Bounds on the charge gap of a C₁₂H₁₂ hydrocarbon with one octagon in the Pariser–Parr–Pople model

The molecule is C₁₂H₁₂, with the SMILES C=CC1=CC=C(C=C)C=CC=C1. Its 12 carbons, numbered in that order, have one π orbital each, and the 12 bonds are 1–2–…–8, 9–10–11–12, 3–12 and 6–9. The Hamiltonian is H = −Σ tᵢⱼhᵢⱼ + U Σ nᵢ↑nᵢ↓ + Σ Vᵢⱼ(nᵢ − 1)(nⱼ − 1), where hᵢⱼ = Σσ (c†ᵢσ cⱼσ + h.c.) hops along a bond. The hopping tᵢⱼ is 2.6 eV on 1–2 and 7–8, 2.2 eV on 2–3 and 6–7, and 2.4 eV on the other bonds, with U = 11.26 eV. The geometry is idealized as flat, with bonds of 1.4 Å, regular rings, radial bonds from the rings and 120° angles in the chains; 1–2–3–4 and 5–6–7–8 are trans. The last sum has each pair of atoms once. At r Å apart, Vᵢⱼ is Ohno's form U/√(1 + (Ur/14.4)²) rounded to 0.01 eV, which at the shortest distances gives 7.59 eV at 1.40 Å, 5.42 eV at 2.33 Å and 5.25 eV at 2.425 Å.

E(N) is the lowest energy of this finite lattice model with N π electrons and any spin. We bound Δ = E(13) + E(11) − 2E(12), the model's ionization energy less its electron affinity.

Bounds are rounded outwards (lower ones down, upper ones up). Differences and percentages come from the printed numbers.

The Hückel levels are ±5.178, ±4.303, ±3.569, ±2.539, ±2.183 and 0 (twice) eV, so 12 free electrons leave an open shell, with two in the two orbitals at 0 eV. The interaction alone is least for occupations such as 111111111110, 111111111111 and 211111111111, with 11, 12 and 13 electrons. The graph is bipartite, so particle–hole symmetry gives E(13) = E(11) + 11.26 eV.

energy | N = 11 | N = 12 | N = 13 | second difference
free electrons | −35.544 | −35.544 | −35.544 | 0.000
least interaction energy | 0 | 0 | 11.26 | 11.26
best determinant found (upper bounds) | −26.383 | −24.050 | −15.123 | 6.594
Lanczos vector (upper bounds) | −27.962 | −25.613 | −16.702 | 6.562

The Lanczos vectors have spins 1/2, 0 and 1/2. To prove Δ > 0, lower bounds on E(11) and E(13) must add up to more than 2×(−25.613) = −51.226 eV. For each N we minimize ⟨H⟩ over moments for which ⟨A†B⟩ is a positive semidefinite matrix and ⟨A†(Σnᵢ − N)⟩ = 0, averaging over the symmetry (1↔8, 2↔7, 3↔6, 4↔5, 9↔12, 10↔11), and verify the dual solution in interval arithmetic. For N = 11 and 13 every multiplet has a member with total Sᶻ = ½, so that is fixed too. Rung 0 draws A and B from 1, cᵢσ, nᵢ, nᵢ↑nᵢ↓, cᵢ↑cᵢ↓ and the spins Sᵢ, and each later rung adds a family, all together with adjoints, spin-rotated images and i ↔ j.

rung | added | most moments | seconds | E(11) ≥ | E(12) ≥ | E(13) ≥ | Δ ≥ | Δ ≤
0 | – | 468 | 0.8 | −37.628 | −35.545 | −26.368 | −12.770 | 26.426
1 | nᵢ↓cᵢ↑ on the 12 atoms | 672 | 1.2 | −33.577 | −30.784 | −22.317 | −4.668 | 16.904
2 | c†ᵢσ cⱼσ′ and cᵢσ cⱼσ′ on the 12 bonds | 1826 | 18 | −30.177 | −27.810 | −18.917 | 2.132 | 10.956
3 | Sᶻᵢcⱼ↑ + S⁻ᵢcⱼ↓ on the 12 bonds | 2524 | 38 | −29.773 | −27.172 | −18.513 | 2.940 | 9.680
4 | nᵢcⱼ↑ on the 12 bonds | 3666 | 84 | −29.409 | −26.933 | −18.149 | 3.668 | 9.202

Rung 2 is the first to prove Δ > 0. By the last, 12 electrons are favoured over both 11 and 13 for every chemical potential between −25.613 + 29.409 = 3.796 and −18.149 + 25.613 = 7.464 eV. The last brackets on the three energies are 1.447, 1.320 and 1.447 eV wide, which makes that on Δ 5.534 eV wide, or 84% of the trial states' |Δ|.

Rung 3 gives these bounds when it is told less about the sector.

rung 3 with | E(11) ≥ | E(12) ≥ | E(13) ≥ | Δ ≥ | Δ ≤
no condition on Sᶻ | −30.078 | −27.172 | −18.818 | 2.330 | 9.680
only ⟨Σnᵢ⟩ = N | −30.078 | −27.172 | −18.818 | 2.330 | 9.680

These are some of the last rung's uncertified moments, with the symmetry-averaged trial states' in brackets.

moment | N = 11 | N = 12 | N = 13
⟨n₁⟩ | 0.853 (0.854) | 1.000 (1.000) | 1.147 (1.146)
⟨n₂⟩ | 1.009 (1.036) | 1.000 (1.000) | 0.991 (0.964)
⟨n₃⟩ | 0.905 (0.884) | 1.000 (1.000) | 1.095 (1.116)
⟨n₄⟩ | 0.910 (0.905) | 1.000 (1.000) | 1.090 (1.095)
⟨n₉⟩ | 0.921 (0.930) | 1.000 (1.000) | 1.079 (1.070)
⟨n₁₀⟩ | 0.901 (0.891) | 1.000 (1.000) | 1.099 (1.109)
Σ⟨nᵢ↑nᵢ↓⟩ | 1.715 (1.906) | 2.091 (2.046) | 2.715 (2.906)